Flux 0 or π in the Hubbard model on the kagome strip

Spin-½ electrons move on an infinite one-dimensional lattice with sites A, B, C, D and E in each cell. Each cell's bonds, with the far end's cell offset in brackets, are of three types:
  α (spokes): A–B, A–C, A–D, A–E, with t = 1
  β (edges): B–D, C–E, with t = 0.5
  γ (edges): D–B(1), E–C(1), with t = 0.5
Coordination numbers are 4 for A, and 3 for B, C, D and E.

  H = −Σ_bonds t T_ij + Σ_sites U d_i,

with T_ij = Σ_σ (c†_iσ c_jσ + h.c.), n_i = n_i↑ + n_i↓ and d_i = n_i↑ n_i↓. Here U = 6. In a second model t has the opposite sign on A–E and B–D, in every cell. Which has the lower ground-state energy per site e, at n = 4/5, 1, 6/5, 8/5 and 9/5 electrons per site?

Bounds are rounded outwards (lower ones down, upper ones up), and a tiny safety margin can shift even round values. Gaps come from the printed numbers.

Only the product of signs around a ring matters. The mean diagonal element of the k-th power of the matrix −t_ij sums closed walks of k steps. For k = 2 to 5 it is 2, −1.2, 8.3 and −9.5 in the first model, and 2, 1.2, 8.3 and 9.5 in the second, so rings of three sites tell them apart.

Lower bounds come from Anderson's argument. In a symmetry-averaged state equivalent terms have equal means, so one cell of H − μ Σ n_i has the same mean as any cluster operator h with the same total coefficient for each type of term. That mean is at least the lowest level of h over all particle numbers. The equivalent sites are B ~ C ~ D ~ E. In the second model the symmetries may change signs of c, so within a type a hopping on a reversed bond counts with a minus sign. The coefficients are optimized on the sites A0 B0 D0 B1, and then on D0 E0 A1 B1 C1 D1 E1 B2, there with T_ij and S_i·S_j allowed on further pairs (S_i the spin at i), in 21 s a point. Sites are named by position, so B1 is site B of cell 1. Upper bounds are from matrix-product states of bond dimension up to 56. The gap between the two is given relative to the energy that the upper bound gains over uncorrelated sites, filled at random so as to minimize just the on-site terms.

For the first model at n = 6/5, with sites numbered from 1 as listed, the coefficients on four sites, at μ = 5.27, round to
  h = −1.76 T_12 − 2.24 T_13 − T_23 − T_34 + 6 d_1 + 5.46 d_2 + 14.34 d_3 + 4.2 d_4 − 5.27 n_1 − 4.86 n_2 − 12.61 n_3 − 3.61 n_4.
With 0, 1, 2, … electrons the lowest levels are about 0.00, −13.58, −21.71, −25.84, −29.407, −29.415, −28.47, −26.45, −22.70. The proved minimum gives e ≥ [−29.4151 + 5.27 × 6]/5 ≥ 0.4409. A separate certificate, not shown, has less rounded coefficients, and its own minimum over all particle numbers gives 0.4413.

For the second, the coefficients on four sites, at μ = 4.39, round to
  h = −1.62 T_12 − 2.38 T_13 + T_23 − T_34 + 6 d_1 + 7.91 d_2 + 14.31 d_3 + 1.78 d_4 − 4.39 n_1 − 5.51 n_2 − 10.68 n_3 − 1.37 n_4.
The levels are about 0.00, −11.60, −18.21, −23.19, −24.875, −24.881, −24.19, −20.04, −13.90. The proved minimum gives e ≥ [−24.8814 + 4.39 × 6]/5 ≥ 0.2917. A separate certificate with less rounded coefficients gives 0.2919.

The table's other lower bounds, including all those on 8 sites, come from separate certificates that are not shown. Unless stated otherwise, what follows uses the better lower bound in each row.
n | model | lower bound, 4 sites | lower bound, 8 sites | upper bound | uncorrelated sites | gap
4/5 | first | −0.9081 | −0.7330 | −0.7043 | 0 | 4.1%
4/5 | second | −0.7587 | −0.6603 | −0.6343 | 0 | 4.1%
1 | first | −0.5386 | −0.3620 | −0.3434 | 0 | 5.4%
1 | second | −0.5386 | −0.3628 | −0.3414 | 0 | 6.3%
6/5 | first | 0.4413 | 0.5443 | 0.5713 | 1.2000 | 4.3%
6/5 | second | 0.2919 | 0.4665 | 0.4948 | 1.2000 | 4.0%
8/5 | first | 2.9583 | 3.0175 | 3.0372 | 3.6000 | 3.5%
8/5 | second | 2.7201 | 2.8189 | 2.8279 | 3.6000 | 1.2%
9/5 | first | 4.3999 | 4.4230 | 4.4312 | 4.8000 | 2.2%
9/5 | second | 4.2875 | 4.3313 | 4.3341 | 4.8000 | 0.60%

The second energy minus the first lies, at
  n = 4/5: between −0.6603 + 0.7043 = 0.044 and −0.6343 + 0.7330 = 0.0987, so the first model is lower.
  n = 1: between −0.3628 + 0.3434 = −0.0194 and −0.3414 + 0.3620 = 0.0206, so these bounds do not decide. The trial energies differ by 0.002.
  n = 6/5: between 0.4665 − 0.5713 = −0.1048 and 0.4948 − 0.5443 = −0.0495, so the second model is lower.
  n = 8/5: between 2.8189 − 3.0372 = −0.2183 and 2.8279 − 3.0175 = −0.1896, so the second model is lower.
  n = 9/5: between 4.3313 − 4.4312 = −0.0999 and 4.3341 − 4.4230 = −0.0889, so the second model is lower.
The 4-site bounds already decide n = 8/5 and 9/5. By continuity the two energies cross between n = 4/5 and 6/5.